Anticommutation bounds for the XY model in a field on a singly bridged pair of tetrahedra

With Pauli matrices X, Y, Z on 8 sites, H is the sum of
3XᵢXⱼ + YᵢYⱼ on i–j = 1–2, 1–3, 1–4, 2–3, 2–4, 3–4, 4–5, 5–6, 5–7, 5–8, 6–7, 6–8, 7–8
−2Zᵢ on every site
Bound its lowest eigenvalue E₀.

Bounds, including those on the stars' eigenvalues, are rounded outwards (lower ones down, upper ones up). Percentages come from the printed bounds.

The 34 terms alone give E₀ ≥ −13×3 − 13×1 − 8×2 = −68. If strings P anticommute in pairs, (Σ cP)² = Σ c². Split H into such groups, and add up their minima:
  3X₁X₂ + Y₂Y₃ − 2Z₂ ≥ −√14
  Y₁Y₂ + 3X₁X₃ − 2Z₁ ≥ −√14
  Y₁Y₃ + 3X₃X₄ − 2Z₃ ≥ −√14
  3X₁X₄ + Y₃Y₄ − 2Z₄ ≥ −√14
  Y₁Y₄ + 3X₂X₄ ≥ −√10
  3X₂X₃ + Y₂Y₄ ≥ −√10
  3X₄X₅ + Y₅Y₈ − 2Z₅ ≥ −√14
  Y₄Y₅ + 3X₅X₆ ≥ −√10
  Y₅Y₆ + 3X₆X₇ − 2Z₆ ≥ −√14
  3X₅X₇ + Y₆Y₇ − 2Z₇ ≥ −√14
  Y₅Y₇ + 3X₅X₈ ≥ −√10
  3X₆X₈ + Y₇Y₈ − 2Z₈ ≥ −√14
  Y₆Y₈ + 3X₇X₈ ≥ −√10
So E₀ ≥ −8×√14 − 5×√10 ≥ −45.745.

Halving some terms between two groups does better:
  3X₁X₂ + Y₁Y₃ − Z₁ ≥ −√11
  Y₁Y₂ + 3X₁X₄ − Z₁ ≥ −√11
  3X₁X₃ + Y₂Y₃ − 2Z₃ ≥ −√14
  Y₁Y₄ + 3X₃X₄ − Z₄ ≥ −√11
  3X₂X₃ + Y₂Y₄ − 2Z₂ ≥ −√14
  3X₂X₄ + Y₃Y₄ − Z₄ ≥ −√11
  3X₄X₅ + Y₅Y₇ − Z₅ ≥ −√11
  Y₄Y₅ + 3X₅X₆ − Z₅ ≥ −√11
  Y₅Y₆ + 3X₆X₇ − Z₆ ≥ −√11
  3X₅X₇ + Y₇Y₈ − 2Z₇ ≥ −√14
  3X₅X₈ + Y₆Y₈ − Z₈ ≥ −√11
  Y₅Y₈ + 3X₇X₈ − Z₈ ≥ −√11
  Y₆Y₇ + 3X₆X₈ − Z₆ ≥ −√11
So E₀ ≥ −10×√11 − 3×√14 ≥ −44.392.

Or split H into stars, each with the field on a site and half of each of its bonds. Their lowest eigenvalues are at least −5.058 for {1,2,3,6,7,8} and −6.432 for {4,5}, so E₀ ≥ −43.212.

From above, take a stabilizer state with Z₆ = Z₈ = +1 and X₁X₂ = Y₁Y₂ = X₃X₄ = X₄X₅ = X₅X₇ = −1. The other 27 terms average 0, as each anticommutes with one of these (X₁X₃ with Y₁Y₂, Y₁Y₃ with X₁X₂, X₁X₄ with Y₁Y₂, Y₁Y₄ with X₁X₂, X₂X₃ with Y₁Y₂, Y₂Y₃ with X₁X₂, X₂X₄ with Y₁Y₂, Y₂Y₄ with X₁X₂, …). So E₀ ≤ −4×3 − 2×2 − 1 = −17.

Diagonalization certifies −20.77957 ≤ E₀ ≤ −20.77956. Relative to that upper bound, the groups are 114% off, the stars 108% and the stabilizer state 18%. A moment bound minimizes ⟨H⟩ requiring only ⟨O†O⟩ ≥ 0, for O in the span of 1 and:
  the 24 single Paulis (17 moments after symmetry): E₀ ≥ −21.344, 2.7% off
  the 34 terms, knowing only which anticommute (Lovász): E₀ ≥ −44.114, 112% off
  the terms, with their true products (49 moments): E₀ ≥ −23.152, 11% off
  + all strings on a site or bond (112 moments, 0.1 s): E₀ ≥ −20.796, 0.079% off
  + products of touching terms (158 moments, 0.4 s): E₀ ≥ −20.77959, <0.001% off
  + products of any two terms (408 moments, 18 s): E₀ ≥ −20.77957, <0.001% off

Uncertified means of each type of term:
term | Lovász | last relaxation | a ground state
XX | −0.884 | −0.246 | −0.246
YY | −0.295 | 0.004 | 0.004
Z | 0.363 | 0.702 | 0.702